Spin-3/2 Ising model on the strained honeycomb lattice, with J₁, J₂, J₃ and D

The infinite strained honeycomb lattice has sites (0,0), (0,2), repeated with periods (1,3) and (−1,3), with metric R² = 4x² + y². Each site has a doubled spin S = ±1 or ±3, and H = Σ J SᵢSⱼ + Σ D Sᵢ², counting each pair once, with couplings labelled by symmetry class.

class | R² | example | pairs per site
1 | 4 | (0,0) to (0,2) | 1/2
2 | 5 | (1,−1) to (0,0) | 1
3 | 13 | (0,0) to (1,3) | 2

Bound the ground-state energy per site, E₀, for (J₁, J₂, J₃, D) = (3, 2, 1, 2), (5, 2, 1, 1), (3, 3, 1, 1) and (5, 3, 1, 3).

With spatial averages Q = ⟨S²⟩ and C = ⟨SᵢSⱼ⟩, the energy per site is E = (1/2)J₁C₁ + J₂C₂ + 2J₃C₃ + DQ. An inequality that holds in every state of a small cluster can be averaged over all the cluster's symmetry images. That makes it a linear constraint on these moments in any configuration, periodic or not. Below, a, b, c, … are the values on a cluster's sites, in order, and brackets give the classes of their pairs. Each step adds a constraint that the last optimum violates, and minimizes E again. The steps were picked from a wider search, with the final certificate known.

For (3, 2, 1, 2), E = 2Q + (3/2)C₁ + 2C₂ + 2C₃. Term by term, E ≥ −95/2 at the moments (Q, C₁, C₂, C₃) = (1, −9, −9, −9).
On the pair a (0,0), b (1,3) [in class 3], ⟨(a+b)²⟩ = 2Q + 2C₃, so L₁ = Q + C₃ ≥ 0. It was −8 at the last optimum; now linear programming gives E ≥ −63/2 at (1, −9, −9, −1).
On (0,0), (0,2) [in class 1], ⟨(a+b)²⟩ = 2Q + 2C₁, so L₂ = Q + C₁ ≥ 0. It was −8, but (9, −9, −9, −9) still reaches −63/2.
On the triangle a (1,−1), b (0,0), c (0,2) [bc in class 1; ab in 2; ac in 3], ⟨(3a+2b+2c)²⟩ = 17Q + 8C₁ + 12C₂ + 12C₃ ≥ 1, as the sum is odd, so L₃ = −1 + 17Q + 8C₁ + 12C₂ + 12C₃ ≥ 0. It was −136; now E ≥ −53/6 at (9, −9, −9, 7/3).
On the sites of L₃, (a+b+c)² ≥ 1 gives L₄ = −1 + 3Q + 2C₁ + 2C₂ + 2C₃ ≥ 0. It was −16/3; now E ≥ −15/2 at (9, −1, −9, −3).
On the sites of L₃, ab + ac + bc ≥ −9 in all 4³ states, so L₅ = 9 + C₁ + C₂ + C₃ ≥ 0. It was −4; now E ≥ −141/26 at (109/13, 109/13, −9, −109/13).
On the sites of L₃, 9a² + 3b² + 3c² + 12ab + 12ac + 8bc ≥ −9 in all 4³ states, so L₆ = 9 + 15Q + 8C₁ + 12C₂ + 12C₃ ≥ 0. It was −88/13; now E ≥ −29/6 at (19/3, −1, −9, 1).
The certificate is E + 29/6 = (1/24)L₄ + (5/12)L₅ + (1/8)L₆, in which no term is negative. From above, a search of periodic cells suggests S = −1 where y ≡ 0 mod 9; S = +1 for 5; S = −3 for 2, 6; otherwise S = +3 (6-site cell). Per cell SᵢSⱼ sums to −3 over 3, −30 over 6 and −36 over 12 pairs, and the moments are (19/3, −1, −5, −3), so E₀ = −29/6.
Relative to the ordering energy (a uniformly random configuration’s energy minus this one’s), 10 + 29/6 = 89/6, the gap went 288%, 180%, 180%, 27%, 18%, 4.0%, 0, and dropping one constraint reopens it to 0.95% (L₄), 11% (L₅) or 4.0% (L₆). The simpler choice of S = −3 where x ≡ 0 mod 2; otherwise S = +3 (4-site cell) has moments (9, 9, −9, −9), so the certificate's nonzero term is L₄ = 8, and it lies (1/24)·8 = 1/3 above the lower bound.

For (5, 2, 1, 1), E = Q + (5/2)C₁ + 2C₂ + 2C₃. With L₁ to L₆, E ≥ −89/6 at (19/3, −19/3, −9, 19/3).
On the sites of L₃, (a+2b+2c)² ≥ 1 gives L₇ = −1 + 9Q + 8C₁ + 4C₂ + 4C₃ ≥ 0. It was −16/3; now E ≥ −143/10 at (37/5, −37/5, −9, 37/5).
On the sites of L₃, 3b² + 3c² + 2ab + 2ac + 6bc ≥ 0 in all 4³ states, so L₈ = 3Q + 3C₁ + C₂ + C₃ ≥ 0. It was −8/5; now E ≥ −85/6 at (19/3, −5, −9, 5).
The certificate is E + 85/6 = (1/12)L₄ + (19/12)L₅ + (1/4)L₈. Take S = −1 where y ≡ 2 mod 9; S = +1 for 6; S = −3 for 3, 8; otherwise S = +3 (6-site cell). Per cell SᵢSⱼ sums to −15 over 3, −6 over 6 and −36 over 12 pairs, and the moments are (19/3, −5, −1, −3), so E₀ = −85/6.
Relative to the ordering energy, 5 + 85/6 = 115/6, the gap went 3.5%, 0.70%, 0, and dropping one constraint reopens it to 33% (L₅) or 0.70% (L₈). Dropping just L₄ costs nothing. The simpler choice of S = −3 where y ≡ 0 mod 3; otherwise S = +3 (2-site cell) has moments (9, −9, −9, 9), so the certificate's nonzero term is L₄ = 8, and it lies (1/12)·8 = 2/3 above the lower bound.

For (3, 3, 1, 1), E = Q + (3/2)C₁ + 3C₂ + 2C₃. With L₁ to L₈, E ≥ −45/2 at (9, 9, −9, −9).
The certificate is E + 45/2 = (7/22)L₁ + (25/22)L₅ + (1/22)L₆ + (29/22)(9 + C₂). Take S = −3 where x ≡ 0 mod 2; otherwise S = +3 (4-site cell). Per cell SᵢSⱼ sums to 18 over 2, −36 over 4 and −72 over 8 pairs, which matches the optimum, so E₀ = −45/2.
Relative to the ordering energy, 5 + 45/2 = 55/2, dropping one constraint reopens the gap to 7.3% (L₅) or 1.1% (L₆). Dropping just L₁ costs nothing. As C₁ = 9 − (15/11)L₁ + (3/11)L₅ + (1/11)L₆ − (15/11)(9 + C₂), and C₁ ≤ 9 always, any configuration within ε of E₀ has 9 − (30/7)ε ≤ C₁ ≤ 9.

For (5, 3, 1, 3), E = 3Q + (5/2)C₁ + 3C₂ + 2C₃. With L₁ to L₈, E ≥ −21/2 at (19/3, −5, −9, 5).
On the sites of L₃, (2a+3b+2c)² ≥ 1 gives L₉ = −1 + 17Q + 12C₁ + 12C₂ + 8C₃ ≥ 0. It was −64/3; now E ≥ −123/16 at (13/2, −3/8, −9, 3/8).
On the sites of L₃, (2a+2b+c)² ≥ 1 gives L₁₀ = −1 + 9Q + 4C₁ + 8C₂ + 4C₃ ≥ 0. It was −29/2; now E ≥ −113/18 at (73/9, −65/9, −9, 65/9).
On a cluster of 4 sites, optimized weights (not listed), checked on all 4⁴ states, give L₁₁ = 9 + 6Q + 5C₁ + 6C₂ + 4C₃ ≥ 0. It was −32/9; now E ≥ −9/2 at (5, −3, −4, 0).
The certificate is E + 9/2 = (1/2)L₁₁. Take S = −3 where y ≡ 0 mod 3; otherwise S = +3 (2-site cell). Per cell SᵢSⱼ sums to −9 over 1, −18 over 2 and 36 over 4 pairs, and the moments are (9, −9, −9, 9), so E₀ = −9/2.
Relative to the ordering energy, 15 + 9/2 = 39/2, the gap went 31%, 16%, 9.1%, 0, and dropping one constraint reopens it to 9.1% (L₁₁).

The searches whose results were kept took 0.2 s.